A moment hierarchy for spins 1 on a polyhedron of 12 triangles and 9 quadrilaterals

All 17 sites have spin s = 1. H = Σ J Sᵢ·Sⱼ over 36 bonds:
J = 1 on the path 1–2–…–17, 1–4, 1–6, 2–7, 2–13, 3–13, 3–15, 4–15, 5–8, 5–15, 6–8, 7–13, 8–10, 8–17, 9–12, 9–13, 10–17, 11–16, 12–14, 14–16, 15–17
It has 1.3×10⁸ states and 12 site symmetries. Enclose its ground-state energy E₀.

Bounds are rounded outwards (lower ones down, upper ones up). Gaps and percentages come from the printed bounds.

Luttinger–Tisza. As a matrix, J + diag(μ) ⪰ 0 for μ = 3 on {1,11}, 2 on {2,4,6,8,10,12,13,15,16} and 4 on {3,5,7,9,14,17}. Then H + ½Σ μSᵢ² is a sum of squares, and E₀ ≥ −½Σ μ s(s+1) = −½(2×3×2 + 9×2×2 + 6×4×2) ≥ −48.000. With s² instead, unentangled states have ⟨H⟩ ≥ −24.000.

Or split H into solvable pieces and their symmetry images, and add up the minima. S(A) sums the spins on the sites A:
  0.5 S₃·S(2,4,13,15) ≥ −0.5×1×(4 + 1) = −2.5 [6 images]
  S₁·S(2,4,6) ≥ −1×(3 + 1) = −4; likewise S₁₁·S(10,12,16)
  0.25 S(2,3,13)² ≥ 0 [12 images]
Pairs in several pieces get their full J: 2×0.5 = 1 on 2–3, 2–13, 3–13 (and pairs equivalent by symmetry). Subtract the squares' s(s+1) terms, 9×2 = 18. So E₀ ≥ −6×2.5 − 2×4 − 18 = −41. Luttinger–Tisza's optimum would make S₁·S(2,4,6) ≈ −6.0, below its minimum.

From above, couple spins of sizes a and b to c (a ⊗ b → c), step by step. In a coupled state Sᵢ acts as gᵢS(A) (projection theorem), with g = 1 at first. Joining A to B adds the energy K times the product S(A)·S(B), where K = Σ J gᵢgⱼ over the bonds between them:
  Align S(2,4,6) to 3: g = 1/3.
  Align S(3,7) to 2: g = 1/2.
  Align S(8,15) to 2: g = 1/2.
  Align S(9,14,17) to 3: g = 1/3.
  Align S(10,12,16) to 3: g = 1/3.
  S₁ with S(2,4,6), 1 ⊗ 3 → 2: product (6 − 2 − 12)/2 = −4, K = 3×1×(1/3) = 1, energy −4; g scales by (2 − 4)/6 = −1/3 and 4/3.
  S(10,12,16) with S₁₁, 3 ⊗ 1 → 2: product (6 − 12 − 2)/2 = −4, K = 3×1×(1/3) = 1, energy −4; g scales by (12 − 4)/6 = 4/3 and −1/3.
  S(1,2,4,6) with S(8,15), 2 ⊗ 2 → 4: product (20 − 6 − 6)/2 = 4, K = 2×1×(4/9)×(1/2) = 4/9, energy 16/9; g scales by 1/2 and 1/2.
  S(1,2,4,6,8,15) with S₅, 4 ⊗ 1 → 3: product (12 − 20 − 2)/2 = −5, K = 2×1×(2/9) + 2×1×(1/4) = 17/18, energy −85/18; g scales by (20 − 5)/12 = 5/4 and −1/4.
  S(1,2,4,5,6,8,15) with S₁₃, 3 ⊗ 1 → 4: product (20 − 12 − 2)/2 = 3, K = 1×(5/18) = 5/18, energy 5/6; g scales by (12 + 3)/20 = 3/4 and 1/4.
  S(1,2,4,5,6,8,13,15) with S(3,7), 4 ⊗ 2 → 2: product (6 − 20 − 6)/2 = −10, K = 4×1×(5/24)×(1/2) + 2×1×(15/64)×(1/2) + 2×1×(1/4)×(1/2) = 173/192, energy −865/96; g scales by (20 − 10)/6 = 5/3 and −2/3.
  S(1…8,13,15) with S(10,11,12,16), 2 ⊗ 2 → 4: product (20 − 6 − 6)/2 = 4, K = 2×1×(25/64)×(4/9) + 1×(5/12)×(4/9) = 115/216, energy 115/54; g scales by 1/2 and 1/2.
  S(1…8,10,11,12,13,15,16) with S(9,14,17), 4 ⊗ 3 → 1: product (2 − 20 − 12)/2 = −15, K = 4×1×(25/128)×(1/3) + 6×1×(2/9)×(1/3) + 2×1×(5/24)×(1/3) = 27/32, energy −405/32.
So E₀ ≤ −2×4 + 16/9 − 85/18 + 5/6 − 865/96 + 115/54 − 405/32 = −1601/54, with S = 1.

Matrix-product states of spin 1 keeping 10, 30, 100 and 300 multiplets (11 s) certify E₀ ≤ −31.055, −31.178, −31.185 and −31.185. From below, minimize ⟨H⟩ over moments that obey ⟨O†O⟩ ≥ 0 for O in a growing span of operators, and two commutator conditions that any ground state meets. Quadratics are Sᵢ·Sⱼ, Sᵢ×Sⱼ and the symmetric traceless tensors SᵢᵃSⱼᵇ (also with i = j). Gaps are relative to the best trial energy, −31.185:
  the identity and the 17 spins, which is Luttinger–Tisza with the best μ (21 moments, <0.1 s): E₀ ≥ −48.000, gap 54%
  + quadratics on the 36 bonds (248 moments, 0.2 s): E₀ ≥ −32.397, gap 3.9%
  + quadratics on 99 pairs within distance 2 (843 moments, 2 s): E₀ ≥ −31.857, gap 2.2%
  + quadratics on all 136 pairs (934 moments, 3 s): E₀ ≥ −31.757, gap 1.8%
  + ⟨[H, Sᵢ·Sⱼ×Sₖ]⟩ = 0 (934 moments, 2 s): E₀ ≥ −31.716, gap 1.7%
  + ⟨[O†, [H, O]]⟩ ≥ 0 (934 moments, 9 s): E₀ ≥ −31.627, gap 1.4%
So −1.8605 ≤ E₀/17 ≤ −1.8344. Entanglement gains at least −24 + 31.185 = 7.185, and the enclosure's width, 0.442, is 6.2% of that.

The quadratics gain 16.243 in reaching −31.757. That bound falls to −33.067 (8% of the gain lost) without Sᵢ·Sⱼ, falls to −38.458 (41% of the gain lost) without Sᵢ×Sⱼ and falls to −31.767 (under 1% of the gain lost) without the tensors.

Uncertified mean ⟨Sᵢ·Sⱼ⟩ in the last relaxation (trial state in brackets), for 61 of the 136 pairs:
  distance 1: −1.307 (−1.316) on 6 pairs like 1–2, −1.130 (−1.188) on 12 pairs like 2–3, 0.425 (0.777) on 6 pairs like 2–13, −1.065 (−1.142) on 12 pairs like 3–13
  distance 2: 0.802 (0.834) on 6 pairs like 1–3, −0.404 (−0.598) on 6 pairs like 1–8, 0.916 (0.954) on 6 pairs like 2–4
  distance 3: 0.192 (0.460) on 6 pairs like 1–9
  distance 4: 0.012 (0.330) on 1–11
The pieces' gap of 31% arises as the trial state's unrounded correlations give 0.5 S₃·S(2,4,13,15) ≈ −2.33 against −2.5, S₁·S(2,4,6) ≈ −3.95 against −4 and 0.25 S(2,3,13)² ≈ 0.72 against 0.

With ⟨H⟩ at most the trial energy, quadratics and commutators certify that in any ground state ⟨Sᵢ·Sⱼ⟩, averaged over the 6 pairs like 2–13, is in [0.025, 0.848], out of [−2, 1]. Likewise S(S+1) ≤ 3.8, so the total spin is at most 1.